A triangle in the magnetic field B = 15

The vertices are (0, 0), (3, 0) and (1, 1). Bound the lowest eigenvalue λ₁ of the continuum (−i∇ − A)², with curl A = B and hard walls.

Bounds, including that on |A|, are rounded outwards (lower ones down, upper ones up). Percentages come from the printed bounds.

The flux is 15×1.5/2π = 3.58 quanta. Take A = B(−0.9y + 0.4, 0.1x − 0.1).

corner | A/B | squared
(0, 0) | (0.4, −0.1) | 0.17
(3, 0) | (0.4, 0.2) | 0.2
(1, 1) | (−0.5, 0) | 0.25

So |A| ≤ 0.5B, and by the triangle inequality no √λₙ moves faster than 0.5 per unit of B. If the bound so carried for level n exceeds Ritz value n − 1, Lehmann–Goerisch restores tight lower bounds below n. Each step thus spends at least one level. At B = 0, where Lehmann–Goerisch starts the chain from Liu's bound on a higher level, 19.462 ≤ λ₁ ≤ 19.463. Each row carries one bound to the next field, checks it against the Ritz value below it, and encloses λ₁ there.

at the old B | new B | carried bound | Ritz | λ₁
λ₂₈ ≥ 303.0 | 0.1 | (√303.0 − 0.05)² ≥ 301.2 | λ₂₇ ≤ 291.5 | 19.46 to 19.47
λ₂₆ ≥ 280.2 | 0.2 | (√280.2 − 0.05)² ≥ 278.5 | λ₂₅ ≤ 272.9 | 19.46 to 19.47
λ₂₃ ≥ 258.3 | 0.4 | (√258.3 − 0.1)² ≥ 255.0 | λ₂₂ ≤ 241.6 | 19.46 to 19.47
λ₂₁ ≥ 234.4 | 0.5 | (√234.4 − 0.05)² ≥ 232.8 | λ₂₀ ≤ 225.9 | 19.46 to 19.47
λ₂₀ ≥ 223.7 | 0.7 | (√223.7 − 0.1)² ≥ 220.7 | λ₁₉ ≤ 214.4 | 19.47 to 19.48
λ₁₉ ≥ 212.7 | 0.8 | (√212.7 − 0.05)² ≥ 211.2 | λ₁₈ ≤ 207.3 | 19.47 to 19.48
λ₁₈ ≥ 205.0 | 1.1 | (√205.0 − 0.15)² ≥ 200.7 | λ₁₇ ≤ 195.7 | 19.48 to 19.49
λ₁₇ ≥ 194.0 | 1.4 | (√194.0 − 0.15)² ≥ 189.8 | λ₁₆ ≤ 186.5 | 19.49 to 19.50
λ₁₆ ≥ 185.1 | 1.8 | (√185.1 − 0.2)² ≥ 179.6 | λ₁₅ ≤ 176.6 | 19.51 to 19.52
λ₁₅ ≥ 175.1 | 2.1 | (√175.1 − 0.15)² ≥ 171.1 | λ₁₄ ≤ 168.3 | 19.53 to 19.54
λ₁₄ ≥ 167.1 | 3 | (√167.1 − 0.45)² ≥ 155.6 | λ₁₃ ≤ 154.4 | 19.60 to 19.61
λ₁₃ ≥ 153.0 | 3.2 | (√153.0 − 0.1)² ≥ 150.5 | λ₁₂ ≤ 148.5 | 19.62 to 19.63
λ₁₂ ≥ 147.5 | 4.4 | (√147.5 − 0.6)² ≥ 133.2 | λ₁₁ ≤ 132.2 | 19.77 to 19.78
λ₁₁ ≥ 131.3 | 4.9 | (√131.3 − 0.25)² ≥ 125.6 | λ₁₀ ≤ 125.2 | 19.85 to 19.86
λ₁₀ ≥ 124.0 | 5.4 | (√124.0 − 0.25)² ≥ 118.4 | λ₉ ≤ 117.0 | 19.93 to 19.94
λ₉ ≥ 116.6 | 6.7 | (√116.6 − 0.65)² ≥ 102.9 | λ₈ ≤ 102.2 | 20.18 to 20.19
λ₈ ≥ 101.9 | 7.2 | (√101.9 − 0.25)² ≥ 96.91 | λ₇ ≤ 95.88 | 20.29 to 20.30
λ₇ ≥ 95.73 | 8.7 | (√95.73 − 0.75)² ≥ 81.61 | λ₆ ≤ 80.69 | 20.67 to 20.68
λ₆ ≥ 80.62 | 9.8 | (√80.62 − 0.55)² ≥ 71.04 | λ₅ ≤ 70.76 | 21.00 to 21.01
λ₅ ≥ 70.64 | 10.9 | (√70.64 − 0.55)² ≥ 61.69 | λ₄ ≤ 60.92 | 21.35 to 21.36
λ₄ ≥ 60.87 | 12.7 | (√60.87 − 0.9)² ≥ 47.63 | λ₃ ≤ 47.10 | 22.02 to 22.03
λ₃ ≥ 47.08 | 14.7 | (√47.08 − 1)² ≥ 34.35 | λ₂ ≤ 34.15 | 22.87 to 22.88
λ₂ ≥ 34.13 | 15 | (√34.13 − 0.15)² ≥ 32.39 | λ₁ ≤ 23.01 | 23.0066 to 23.0068

After 23 steps with 526 quintic functions (9.5 s), 23.0066 ≤ λ₁ ≤ 23.0068, a width of 0.0056% of the magnetic shift, which is about 23.0068 − 19.462 = 3.5448. The Landau bound λ₁ ≥ B reaches 65% of λ₁, and the diamagnetic bound, which is the field-free 19.462, reaches 85%. Uncertified, the field-free state has the position covariance C ≈ [0.0643, −0.0028; −0.0028, 0.0241], so its shift B² det C/tr C ≈ 3.92 in the best linear gauge is 1.11 times the true one.